Proving the ground-state spin of a seven-site cluster with 10 bonds as the repulsion varies

The seven sites have one orbital each, and the 10 bonds are 1–2–3–4–5–6, 1–4, 1–6, 2–5, 3–7 and 5–7. The Hamiltonian is H = −t Σ hᵢⱼ + U Σ nᵢ↑nᵢ↓, where hᵢⱼ = Σσ (c†ᵢσ cⱼσ + h.c.) hops along a bond. Here t = 1, so energies are in units of t.

E(S) is the finite model's lowest energy with six electrons and total spin S. Which spin is lowest at each point of 1.5 ≤ U ≤ 6?

Lower bounds are rounded down, intervals where the spin is proved are rounded inwards, and those that contain a crossing outwards. Percentages come from the printed intervals.

The one-electron levels are ±2.962, ±1, ±0.477 and 0, so six free electrons close a shell below a gap of 0.477. Values on a grid prove nothing in between, but each E is a minimum of functions linear in U, and so is concave. It therefore lies above the chord through any two lower bounds, between their points, and below the straight line ⟨H(U)⟩ of any one trial state, whose slope is that state's number of doubly occupied sites. The lower bounds below come from verified Cholesky factorizations (the numbers of multiplets are 490 for S = 0 and 588 for S = 1; 1.0 s in all), and the lines from the lowest state at each point, rounded upwards.

U | E(0) ≥ | line above E(0) | E(1) ≥ | line above E(1) | other spins ≥
1.5 | −7.1128 | −8.591 + 0.9856U | −6.9636 | −8.216 + 0.835U | −5.9122
2.5 | −6.2426 | −8.1467 + 0.7617U | −6.2064 | −7.9106 + 0.6818U | −5.3489
3 | −5.8862 | −7.8845 + 0.6662U | −5.8834 | −7.7163 + 0.6111U | −5.1041
3.1 | −5.8204 | −7.8304 + 0.6485U | −5.8230 | −7.6749 + 0.5975U | −5.0581
3.4 | −5.6336 | −7.6667 + 0.598U | −5.6497 | −7.5466 + 0.558U | −4.9260
4 | −5.3022 | −7.3383 + 0.5091U | −5.3373 | −7.2765 + 0.4849U | −4.6877
5 | −4.8547 | −6.8146 + 0.3921U | −4.9061 | −6.8138 + 0.3816U | −4.3605
6 | −4.5156 | −6.1995 + 0.2807U | −4.5667 | −6.3702 + 0.3007U | −4.1071

The lines above E(1) from U = 5 and 6 meet at U ≈ 5.4833, at a height of −4.7214. The nearest rival chord, under E(0), is at −4.6908 there and clears both ends too, so S = 1 on that whole interval. Between U = 3 and 3.1, the chord under E(1) minus the line −7.8845 + 0.6662U above E(0) goes from 0.0025 to −0.00372, which gives S = 0 from 3 up to 3.040. Between U = 3.1 and 3, the chord under E(0) minus the line −7.6749 + 0.5975U above E(1) goes from 0.00225 to −0.0038, which gives S = 1 from 3.1 down to 3.063. The points were chosen one at a time, each near the middle of a long stretch that was still open. Using every interval's chords and the lines from its two ends, they decide this much:

point added | proved | share of the range left open
1.5 and 6 | S = 0 on (1.5, 1.82); S = 1 on (5.82, 6) | 89%
4 | S = 0 on (1.5, 1.94); S = 1 on (3.86, 4.37) and (5.46, 6) | 67%
3 | S = 0 on (1.5, 2.06) and (2.96, 3.02); S = 1 on (3.65, 4.37) and (5.46, 6) | 58%
5 | S = 0 on (1.5, 2.06) and (2.96, 3.02); S = 1 on (3.65, 6) | 34%
2.5 | S = 0 on (1.5, 3.02); S = 1 on (3.65, 6) | 14%
3.4 | S = 0 on (1.5, 3.03); S = 1 on (3.16, 6) | 2.9%
3.1 | S = 0 on (1.5, 3.04); S = 1 on (3.063, 6) | 0.51%

The singlet and the triplet cross somewhere in 3.040 ≤ U ≤ 3.063. At U = 3.1 their lines' slopes are 0.6485 and 0.5975, so raising U favours the triplet.